Two-sided bounds on the three lowest Pᵉ levels of charges −2, −1, +6 with masses 1, 2, ∞

Particles 1, 2 and 3 have charges −2, −1, +6 and masses 1, 2, ∞, and move in continuous space. With ħ = 1,
H = p₁²/2 + p₂²/4 − 12/r₁ − 6/r₂ + 2/r₁₂,
where r₁ and r₂ are measured from particle 3.
The Pᵉ sector has L = 1 and even parity. It has no s orbitals, so its continuum starts at E∞ = −18, the 2p energy of the pair (1, 3). Enclose its lowest levels E₁ ≤ E₂ ≤ E₃, relative to the binding energies Bₖ = E∞ − Eₖ.

Bounds and the final ranges are rounded outwards (lower ends down, upper ends up). Gaps, shortfalls and percentages in the text come from the printed numbers, unless stated otherwise.

Dropping the repulsion. Removing the positive term 2/r₁₂ lowers every level and leaves the hydrogenic energies −72/n₁² − 36/n₂², of which those with both particles above 2p lie in the continuum. So E₁ ≥ −27.000 (2p2p), E₂ ≥ −22.000 (2p3p), E₃ ≥ −20.250 (2p4p) and E₄ ≥ −19.440 (2p5p). Particle 1's orbital is named first, and the two are coupled to L = 1. The radial functions begin 2p ∝ r₁ exp(−6r₁), 2p ∝ r₂ exp(−6r₂), 3p ∝ r₂(1 − 2r₂) exp(−4r₂), 4p ∝ r₂(1 − 3r₂ + 1.8r₂²) exp(−3r₂) and 5p ∝ r₂(1 − 3.6r₂ + 3.456r₂² − 0.9216r₂³) exp(−2.4r₂).

Bazley's projection. Part of the repulsion can be put back: summed over the lowest j of these states, Cauchy–Schwarz gives 1/r₁₂ ≥ Σ |m⟩(D⁻¹)ₘₙ⟨n| with Dₘₙ = ⟨m|r₁₂|n⟩. For 2p2p, 2p3p, 2p4p and 2p5p,
D ≈ [0.602, −0.114, −0.0443, −0.0258; −0.114, 1.14, −0.290, −0.115; −0.0443, −0.290, 1.97, −0.515; −0.0258, −0.115, −0.515, 3.08],
2D⁻¹ ≈ [3.41, 0.386, 0.151, 0.0683; 0.386, 1.89, 0.320, 0.127; 0.151, 0.320, 1.12, 0.200; 0.0683, 0.127, 0.200, 0.688],
whose diagonal keeps 87%, 89%, 88% and 81% of their mean repulsions 3.94, 2.13, 1.28 and 0.852. Adding such a matrix, unrounded, to the j energies and diagonalizing gives the bounds below, for some of the j tried. States left out keep their energies, and are named in brackets where they set a bound.
j | up to | E₁ ≥ | E₂ ≥ | E₃ ≥ | E₄ ≥
1 | 2p2p | −23.676 | −22.000 (2p3p) | −20.250 (2p4p) | −19.440 (2p5p)
2 | 2p3p | −23.645 | −20.250 (2p4p) | −20.171 | −19.440 (2p5p)
3 | 2p4p | −23.637 | −20.177 | −19.440 (2p5p) | −19.101
4 | 2p5p | −23.634 | −20.174 | −19.155 | −19.000 (2p6p)
5 | 2p6p | −23.633 | −20.172 | −19.155 | −18.735 (2p7p)
6 | 2p7p | −23.632 | −20.171 | −19.155 | −18.716
13 | 2p14p | −23.630 | −20.169 | −19.153 | −18.716

Temple and Lehmann. Take the bound on E₄ as ρ = −18.716. No level lies between E₃ and ρ, so (H − E₃)(H + 18.716) ≥ 0. Any ψ with ⟨H⟩ < −18.716 and variance σ² then gives E₃ ≥ ⟨H⟩ − σ²/(−18.716 − ⟨H⟩). Temple's bound uses the third Rayleigh–Ritz function, and Lehmann's the function that maximizes the right-hand side, among
ψ = AP(Ω) exp(−6r₁ − 2.6r₂) + AP(Ω − 1) exp(−6.9r₁ − 6.9r₂),
where wⱼ = xⱼ + iyⱼ, A = w₁z₂ − z₁w₂, and each P(n) is any polynomial of degree n in r₁, r₂, r₁₂ (absent for n < 0). For φ = A exp(−6r₁ − 2.6r₂), with θᵢ the angle at particle i,
Hφ/φ ≈ −19.69 − 3.4/r₂ + 2/r₁₂,
[H, r₁₂]φ/φ ≈ −3/r₁₂ + 6 cos θ₁ + 1.3 cos θ₂,
so a factor 1 + (2/3)r₁₂ cancels φ's pole at r₁₂ = 0. The table gives the Ritz upper bound, that function's variance, the two lower bounds, and the gap from Lehmann to Ritz.
Ω | terms | Ritz | σ² | Temple | Lehmann | gap/B₃ | seconds
1 | 5 | −16.4 | 48.6 | – | – | – | 0.02
2 | 14 | −19.08 | 0.3458 | −20.03 | −19.37 | 0.26 | 0.03
3 | 30 | −19.116 | 0.0362 | −19.207 | −19.139 | 0.021 | 0.06
4 | 55 | −19.11797 | 0.00187 | −19.1227 | −19.1194 | 0.0013 | 0.1
5 | 91 | −19.118016 | 1.20e-4 | −19.11832 | −19.11813 | 1.0e-4 | 0.4
6 | 140 | −19.1180179 | 1.492e-5 | −19.118056 | −19.118034 | 1.4e-5 | 1
7 | 204 | −19.1180181 | 1.55e-6 | −19.1180220 | −19.1180206 | 2.2e-6 | 2
8 | 285 | −19.11801810 | 6.63e-7 | −19.1180198 | −19.11801905 | 8.5e-7 | 5
Up to Ω = 1 the Ritz value exceeds −18.716, so no lower bound is given. At Ω = 2, by the unrounded values, Lehmann gives up about 0.0096 in ⟨H⟩ to cut σ² from 0.3458 to 0.106. Interval arithmetic certifies −19.11801905 ≤ E₃ ≤ −19.11801810, and the upper bound gives the scale B₃ ≈ 1.118.

A certificate of 10 terms:
ψ = (r₁₂ + 10r₂² − 6.7r₂³ − 0.36r₂²r₁₂) A exp(−6r₁ − 2.6r₂) + (−12 − 15r₂ − 10r₁ − 14r₁² − 18r₂r₁₂ − 20r₁r₁₂) A exp(−6.9r₁ − 6.9r₂)
has ⟨H⟩ ≈ −19.1161 and σ² ≈ 0.0331. Subtracting 0.0331/0.4001 gives E₃ ≥ −19.199, which is 0.072 B₃ short of the upper bound. Refitting without each term in turn, with unrounded coefficients, multiplies the shortfall by 2.1, 12, 14, 1.6, 6.7, 2.6, 2.2, 1.5, 1.8, 2.4. With so few terms the bound is still weaker than Bazley's −19.153.

Uncertified moments of three trial functions for E₃, where a cusp is the mean logarithmic slope of ψ/A at contact:
function | Ritz, Ω = 2 | Lehmann, Ω = 2 | Ritz, Ω = 8
⟨r₁⟩ | 0.4206 | 0.4188 | 0.4187
⟨r₂⟩ | 2.230 | 2.185 | 2.574
⟨r₁₂⟩ | 2.284 | 2.240 | 2.621
⟨1/r₁₂⟩ | 0.5679 | 0.5849 | 0.4864
cusp in r₁ (Kato's value: −6) | −5.976 | −5.990 | −6.000
cusp in r₂ (Kato's value: −6) | −7.568 | −6.277 | −6.000
cusp in r₁₂ (Kato's value: 2/3) | 0.763 | 0.592 | 0.661

Level 2. The lower bound on E₃, rounded down, now serves as ρ = −19.119, with
ψ = AP(Ω) exp(−6r₁ − 4.5r₂) + AP(Ω − 1) exp(−6.9r₁ − 6.9r₂). Its first term has Hφ/φ ≈ −23.0625 − 1.5/r₂ + 2/r₁₂.
Ω | terms | Ritz | σ² | Temple | Lehmann | gap/B₂ | seconds
1 | 5 | −19.67 | 5.20 | −29.2 | −23.5 | 1.8 | 0.02
2 | 14 | −20.03 | 0.875 | −21.00 | −20.30 | 0.13 | 0.04
3 | 30 | −20.0787 | 0.0739 | −20.156 | −20.0862 | 0.0036 | 0.07
4 | 55 | −20.08118 | 0.00576 | −20.0872 | −20.08175 | 2.7e-4 | 0.2
5 | 91 | −20.081307 | 2.52e-4 | −20.08157 | −20.081336 | 1.4e-5 | 0.4
6 | 140 | −20.0813112 | 1.43e-5 | −20.081327 | −20.0813157 | 2.2e-6 | 1
7 | 204 | −20.0813113 | 1.83e-6 | −20.0813133 | −20.0813125 | 5.8e-7 | 2
8 | 285 | −20.081311389 | 5.82e-7 | −20.08131200 | −20.08131176 | 1.8e-7 | 5
At Ω = 2, by the unrounded values, Lehmann gives up about 0.044 in ⟨H⟩ to cut σ² from 0.875 to 0.261. So −20.08131176 ≤ E₂ ≤ −20.081311389, and the upper bound gives the scale B₂ ≈ 2.081.

A certificate of 9 terms:
ψ = (1 − 2.1r₂ + 1.9r₂² + 0.015r₁r₁₂ − 1.3r₂³ − 0.098r₂²r₁₂) A exp(−6r₁ − 4.5r₂) + (−0.72 − 0.67r₁ + 0.19r₁₂) A exp(−6.9r₁ − 6.9r₂)
has ⟨H⟩ ≈ −20.0621 and σ² ≈ 0.0663. Subtracting 0.0663/0.9431 gives E₂ ≥ −20.133, which is 0.025 B₂ short of the upper bound. Refitted without each term in turn, the shortfall grows by factors of 3.8, 3.3, 3.0, 1.1, 7.8, 3.3, 2.4, 2.1, 5.6.

What mattered for E₂. With the space at Ω = 5 restricted in one way at a time, the unrounded bounds lie this far from the unrounded Ritz value at Ω = 8, in units of B₂:
restriction | terms | Ritz above | Lehmann below
full space | 91 | 2.0e-6 | 1.1e-5
without exp(−6.9r₁ − 6.9r₂) | 56 | 1.6e-4 | 2.2e-4
no r₁₂ in P | 36 | 0.0037 | 0.054
even powers of r₁₂ in P | 56 | 1.3e-4 | 0.016
P linear in r₁₂ | 61 | 3.1e-5 | 0.0018
P quadratic in r₁₂ | 77 | 2.6e-6 | 7.2e-5
exact cusps for each exponential | 59 | 3.2e-5 | 8.7e-5

Level 1. The lower bound on E₂, rounded down, now serves as ρ = −20.09, with
ψ = AP(Ω) exp(−6r₁ − 6.2r₂) + AP(Ω − 1) exp(−10r₁ − 10r₂). Its first term has Hφ/φ ≈ −27.61 + 0.2/r₂ + 2/r₁₂.
Ω | terms | Ritz | σ² | Temple | Lehmann | gap/B₁ | seconds
0 | 1 | −22.98 | 4.48 | −24.6 | −24.6 | 0.31 | 0.02
1 | 5 | −23.271 | 0.555 | −23.45 | −23.367 | 0.018 | 0.02
2 | 14 | −23.2948 | 0.0382 | −23.307 | −23.3004 | 0.0011 | 0.04
3 | 30 | −23.29564 | 0.00328 | −23.2967 | −23.29621 | 1.1e-4 | 0.08
4 | 55 | −23.295688 | 2.25e-4 | −23.295759 | −23.295741 | 1.0e-5 | 0.2
6 | 140 | −23.295690669 | 2.64e-6 | −23.29569150 | −23.29569129 | 1.2e-7 | 1
So −23.29569129 ≤ E₁ ≤ −23.295690669, and the upper bound gives the scale B₁ ≈ 5.296.

A certificate of 8 terms:
ψ = (1 + 0.58r₁₂ + 1.6r₂² + 0.4r₁² − 0.21r₁₂² − 0.87r₁r₂² − 0.54r₁²r₂ + 0.87r₁r₂r₁₂) A exp(−6r₁ − 6.2r₂)
has ⟨H⟩ ≈ −23.29426 and σ² ≈ 0.02353. Subtracting 0.02353/3.20426 gives E₁ ≥ −23.3017, which is 0.0011 B₁ short of the upper bound. Refitted without each term in turn, the shortfall grows by factors of 270, 27, 25, 4.8, 3.1, 3.9, 2.0, 3.7.

Where the slack in E₁ is. By quadrature, each range of the larger distance holds these shares of the Ritz function's probability and variance:
max(r₁, r₂) | probability at Ω = 4 | σ² at Ω = 2 | σ² at Ω = 4
below 0.2 | 0.5% | 6.8% | 2.4%
0.2 to 0.3 | 4.7% | 11.8% | 8.4%
0.3 to 0.7 | 69.7% | 51.7% | 64.8%
0.7 to 2 | 25.1% | 29.7% | 24.0%
above 2 | < 0.1% | < 0.1% | 0.4%

Bazley's slack. At j = 13, with an eigenvector of about 0.993 2p2p − 0.11 2p3p − 0.028 2p4p − 0.013 2p5p + …, the bound E₁ ≥ −23.630 falls short of the best upper bound by 0.063 B₁. By the unrounded bounds, adding the single state 3p3p recovers 0.32% of the shortfall, 3d3d 6.3%, 3p4p 0.054%, 3d4d 0.86%, 4p3p 0.045% and 4d3d 0.79%. These gains needn't add, and these states together recover 11%.

What follows. Far out, particle 2 feels −4/r and has reduced mass 2, so B = 16/ν² defines an effective quantum number ν. The last 3 columns show how far each lower bound falls short of the best upper one, divided by that level's scale.
k | Bₖ | ν | no repulsion | Bazley | Lehmann
1 | 5.295690669 to 5.295691290 | 1.738 to 1.739 | 0.70 | 0.063 | 1.2e-7
2 | 2.081311389 to 2.081311760 | 2.772 to 2.773 | 0.92 | 0.042 | 1.8e-7
3 | 1.11801810 to 1.11801905 | 3.782 to 3.783 | 1.0 | 0.031 | 8.5e-7